A bulk donor with Rashba coupling

In effective atomic units, H = ½p² + 0.4(σ_xp_y − σ_yp_x) − 1/r, with Pauli matrices σ. Enclose E, the lowest level with J_z = L_z + σ_z/2 = 5/2 and even parity in z, in the 3D continuum.

Bounds are rounded outwards (lower ones down, upper ones up). Gaps and percentages come from the printed numbers.

Without the attraction, H₀ has the lowest band ½p² − √((0.4p_y)² + (0.4p_x)²). Its minimum is at |p| = 0.4, where the energy is E₀ = −0.4²/2 = −0.08.

Absorbing the coupling into a matrix gauge field costs at most (0.16 + 0.16)/2, so the diamagnetic inequality gives E ≥ −0.5 − 0.16 = −0.66. Giving 0.225p² to the attraction puts its lowest level in this sector, n = 3, at −(1/18)/0.45. Then the band of H₀ − 0.225p² starts at −0.4²/1.1 = −8/55. Together, E ≥ −0.2690. From above, the trial function r² e^(−λr) with nℓ, m, spin = 3d, 2, ↑ has ⟨H⟩ = 0.5λ² − (1/3)λ, and λ = 0.33 gives E ≤ −0.0555.

To prove E ≥ ε, show that H − ε has no negative eigenvalue. For a share t of the kinetic energy, write H − ε = [t(p² + λ²)/2 − 1/r] + W. The bracket is diagonal in the Sturmians, which are Coulomb functions with the common exponent λ and ⟨1/r⟩ = 1. Its entries are tλn − 1, with n = radial nodes + ℓ + 1, so only the first few are negative. If W ≥ 0, then W ≥ WP(PWP)⁻¹PW for any projector P (Aronszajn), and with P on a few Sturmians that leaves a finite matrix. For one function φ, with w = ⟨s, Wφ⟩ on each Sturmian s, the determinant changes sign, so that one negative eigenvalue is lifted, if ⟨φ, Wφ⟩ + Σw²/(tλn − 1) < 0. Sturmians left out of a table have w = 0.

Take t = 0.412, λ = 0.7 and ε = −0.238. Then the band of H₀ − 0.206p² starts at −0.4²/1.176 = −20/147. That is at least ε + tλ²/2 = −0.13706, so W ≥ 0. For the single Sturmian φ with nℓ, m, spin = 3d, 2, ↑,
  Wφ = [1.2348/r − 0.007 + 0.4(σ_xp_y − σ_yp_x)]φ.
The table has each operator's element between s and φ at λ = 1. By scaling, w is their sum with the weights −0.007/0.7 = −0.01 and 0.4, plus 1.2348 for s = φ.
s (nℓ, m, spin) | overlap | σ_xp_y − σ_yp_x | w | tλn − 1 | w²/(tλn − 1)
3d, 2, ↑ | 3 | 0 | 1.205 | −0.1348 | −10.77
4d, 2, ↑ | −√6/2 | 0 | 0.01225 | 0.1536 | 9.8e-4
4f, 3, ↓ | 0 | −3 | −1.200 | 0.1536 | 9.375
The last column and ⟨φ, Wφ⟩ = 1.205 add up to −0.19 < 0. That lifts the bracket's only negative entry, so E ≥ −0.238.

A mixture φ = Σ c·s does better, at t = 0.44, λ = 0.6 and ε = −0.224. Then the band of H₀ − 0.22p² starts at −0.4²/1.12 = −1/7. That covers ε + tλ²/2 = −0.1448. With ⟨X⟩ for ⟨s, Xφ⟩ at λ = 0.6,
  w = ⟨s, Wφ⟩ = 0.336·n·c + 0.044⟨1⟩ + 0.4⟨σ_xp_y − σ_yp_x⟩.
s (nℓ, m, spin) | c | ⟨1⟩ | ⟨σ_xp_y − σ_yp_x⟩ | w | tλn − 1 | w²/(tλn − 1)
3d, 2, ↑ | 20 | 97.96 | −42.00 | 7.670 | −0.208 | −282.8
4d, 2, ↑ | 1 | −34.16 | 0 | −0.1590 | 0.056 | 0.45
4f, 3, ↓ | 14 | 93.33 | −60.00 | −1.077 | 0.056 | 20.71
5d, 2, ↑ | 0 | −3.118 | 9.165 | 3.529 | 0.32 | 38.92
5f, 3, ↓ | 0 | −33.00 | −3.464 | −2.838 | 0.32 | 25.17
5g, 2, ↑ | 0 | 0 | −10.583 | −4.233 | 0.32 | 55.99
Here Σ cw = 138.2 and the last column sums to −141.6. Their total is negative, so E ≥ −0.224.

Now P takes all Sturmians with n ≤ N. The upper bound is Rayleigh–Ritz's in the same shells, with its own λ, and both are checked in interval arithmetic.
N | functions | λ | t | lower | upper | gap/binding | seconds, given λ
3 | 1 | 0.7 | 0.412 | −0.238 | −0.05 | 1.4 | 0.009
4 | 3 | 0.65 | 0.41 | −0.2223 | −0.2051 | 0.13 | 0.008
5 | 6 | 0.65 | 0.395 | −0.2160 | −0.2104 | 0.042 | 0.009
7 | 15 | 0.65 | 0.39 | −0.214135 | −0.21389 | 0.0018 | 0.008
9 | 28 | 0.65 | 0.39 | −0.2140593 | −0.2140514 | 5.9e-5 | 0.009
12 | 55 | 0.65 | 0.39 | −0.214056906 | −0.214056878 | 2.1e-7 | 0.01
The binding energy obeys 0.134056878 ≤ E₀ − E ≤ 0.134056906, and relative gaps use its lower end. The earlier lower bounds fall short of the best upper one by 333% (diamagnetic inequality), 41% (shared kinetic energy), 18% (one-function projection) and 7.4% (mixture).

Perturbation theory from −1/18 adds −0.48 (ℓ = 3) at second order. Its total, −0.536, is below the best lower bound by 240% of the binding energy.

Keeping only the lowest angular momenta, at N = 9 and the same λ, with t searched afresh:
max ℓ | its weight in ψ at N = 12 (uncertified) | lower | upper
2 | 0.5201 | −0.238 | −0.05
3 | 0.4374 | −0.2202 | −0.2088
4 | 0.0290 | −0.2155 | −0.2119
5 | 0.0120 | −0.21431 | −0.21381
6 | 0.0011 | −0.214102 | −0.213980

The best Ritz function's moments (uncertified), with the first trial's in brackets, are ⟨1/r⟩ ≈ 0.188 (0.110), ⟨r⟩ ≈ 6.01 (10.6), ⟨σ_xp_y − σ_yp_x⟩ ≈ −0.601 (0) and ⟨σ_z⟩ ≈ 0.101 (1.00).

Varying a factor on the coupling:
factor | E₀ | binding at least | at most
0.3 | −0.0072 | 0.07479 | 0.07480
0.7 | −0.0392 | 0.10932 | 0.10933
1 | −0.08 | 0.13405 | 0.13406
1.4 | −0.1568 | 0.16517 | 0.16518

The sector's lowest level of H + g(σ_xp_y − σ_yp_x) is concave in g, and its slope is the mean ⟨σ_xp_y − σ_yp_x⟩. So the chords between lower bounds at ±g and E ≤ −0.214056878 enclose that mean.
g | lower at g | lower at −g | mean ≥ | ≤
0.1 | −0.278745438 | −0.158532612 | −0.647 | −0.555
0.01 | −0.220112740 | −0.208092678 | −0.6056 | −0.5964
0.001 | −0.214658366 | −0.213456362 | −0.60149 | −0.60051